Effective mass along ∇z from the ground state's density, in a base-centred monoclinic lattice with space group Cm

In the infinite continuum, H = −∇² + (∇²√ρ)/√ρ has ground state √ρ, where

ρ = 1 − 0.35 C₁ − 0.25 C₂ + 0.25 C₃
C₁ = cos x cos y
C₂ = sin z
C₃ = cos(x − z) cos y

The coordinates are the phases of the reciprocal basis vectors, in which ∇² = ∂x² + 0.5∂x∂z + 0.75∂y² + 2∂z². For small k along ∇z the lowest band is φ|k|². Bound φ = m/m*, which is also a mean-field condensate's superfluid fraction at this density.

Bounds are rounded outwards (lower ones down, upper ones up). Percentages come from the printed numbers.

For periodic u, the state √ρ exp(iκ(z + u)) has energy κ²J, where J = ⟨ρ|∇(z + u)|²⟩ is a mean over the cell. The best u is exact to order κ², so φ = min J/2. Subdividing the cell proves 0.26 ≤ ρ ≤ 1.74, so φ ≥ 0.26. By Cauchy–Schwarz, any conserved current also gives a lower bound. A uniform one gives φ ≥ 1/⟨1/ρ⟩ ≥ 0.90. At fixed z, ρ averages to 1 − 0.25 sin z, so the best u(z) gives the harmonic mean of that, φ ≤ 0.969.

Any u has a residual r = ∇·ρ∇(z + u), and correcting it would lower J by exactly ⟨r (−∇·ρ∇)⁻¹ r⟩. Replacing ρ there by its extremes puts the minimum between J − R/0.26 and J − R/1.74, where R = ⟨r (−∇²)⁻¹ r⟩. These 16 waves are needed, with −∇²f = tf:

wave | t | mean square
f₁ = sin x cos y | 1.75 | 1/4
f₂ = cos z | 2 | 1/2
f₃ = sin(x − z) cos y | 3.25 | 1/4
f₄ = cos x cos y | 1.75 | 1/4
f₅ = sin z | 2 | 1/2
f₆ = cos(x − z) cos y | 3.25 | 1/4
f₇ = sin 2x | 4 | 1/2
f₈ = cos(x + z) cos y | 4.25 | 1/4
f₉ = sin(2x − z) | 5 | 1/2
f₁₀ = cos 2y sin z | 5 | 1/4
f₁₁ = sin 2x cos 2y | 7 | 1/4
f₁₂ = sin(2x − z) cos 2y | 8 | 1/4
f₁₃ = sin 2z | 8 | 1/2
f₁₄ = cos(x − 2z) cos y | 8.75 | 1/4
f₁₅ = sin(2x − 2z) | 10 | 1/2
f₁₆ = sin(2x − 2z) cos 2y | 13 | 1/4

∇z·∇C₁ = −0.25 f₁, ∇z·∇C₂ = 2 f₂ and ∇z·∇C₃ = 1.75 f₃. So u = 0 has r = 0.0875 f₁ − 0.5 f₂ + 0.4375 f₃ and R = 0.0875²×(1/4)/1.75 + 0.5²×(1/2)/2 + 0.4375²×(1/4)/3.25 ≈ 0.07832, giving 0.849 ≤ φ ≤ 0.978, which gains nothing from below. Next vary u in f₁, f₂ and f₃.

−∇·(C₁∇f₁) = (1/2) f₇ + (7/8) f₁₁
−∇·(C₂∇f₁) = (3/4) f₆ − f₈
−∇·(C₃∇f₁) = (1/16) f₅ + (7/16) f₉ + (7/16) f₁₀ + (13/16) f₁₂
−∇·(C₁∇f₂) = (7/8) f₆ + (9/8) f₈
−∇·(C₂∇f₂) = 2 f₁₃
−∇·(C₃∇f₂) = (1/8) f₄ + (15/8) f₁₄
−∇·(C₁∇f₃) = −(7/16) f₅ + (13/16) f₉ − (13/16) f₁₀ + (19/16) f₁₂
−∇·(C₂∇f₃) = −(3/4) f₄ + (5/2) f₁₄
−∇·(C₃∇f₃) = (5/4) f₁₅ + (13/8) f₁₆

With coefficients c₁, c₂ and c₃, J = 2 − 0.04375 c₁ + 0.5 c₂ − 0.21875 c₃ + 0.4375 c₁² + c₂² + 0.8125 c₃². Near its minimum, u = 0.05 f₁ − 0.25 f₂ + 0.13 f₃ has J ≈ 1.92170 and
r = 0.015 f₃ − 0.0165625 f₄ − 0.0206875 f₅ − 0.0671875 f₆ + 0.00875 f₇ − 0.1109375 f₈ + 0.0315 f₉ − 0.0424375 f₁₀ + 0.0153125 f₁₁ + 0.043875 f₁₂ − 0.125 f₁₃ + 0.1984375 f₁₄ − 0.040625 f₁₅ − 0.0528125 f₁₆.
Then R ≈ 0.00374 (its largest parts being 30% from f₁₄, 26% from f₁₃ and 19% from f₈), so 0.9536 ≤ φ ≤ 0.9598. The best u has the symmetry of ∇z·∇ρ, and all such waves up to a cutoff give:

symmetrized waves in u | J/2 ≤ | φ ≥ | φ ≤ | width/(1 − φ) | time
7 with t ≤ 3.25 | 0.9606 | 0.9541 | 0.9597 | 14% | 9 ms
19 with t ≤ 7 | 0.9601 | 0.9553 | 0.9594 | 9.9% | 1 ms
43 with t ≤ 11 | 0.95874 | 0.95831 | 0.95868 | 0.89% | 5 ms
98 with t ≤ 20.75 | 0.958617 | 0.958545 | 0.958606 | 0.15% | 43 ms
217 with t ≤ 37 | 0.9585921 | 0.9585889 | 0.9585916 | 0.0065% | 60 ms
480 with t ≤ 64.25 | 0.95859093 | 0.95859076 | 0.95859090 | 0.00034% | 0.2 s

So 1.04319788 ≤ m*/m ≤ 1.04319804. Second order in ρ − 1 gives 1 − 0.07832/2, which is provably too high, by about 5.4% of 1 − φ. Along ∇x, φ lies in [0.9777, 0.9778], so that direction is lighter. Along ∇y, φ lies in [0.9824, 0.9825], so that direction is lighter.

Changing the modulation gives:

ρ | second order | certified φ
1 − 0.175 C₁ − 0.125 C₂ + 0.125 C₃ | 0.9902 | [0.9900, 0.9901]
1 − 0.25 C₂ + 0.25 C₃ | 0.9614 | [0.9601, 0.9602]
1 − 0.35 C₁ + 0.25 C₃ | 0.9921 | [0.9917, 0.9918]
1 − 0.35 C₁ − 0.25 C₂ | 0.9682 | [0.9670, 0.9671]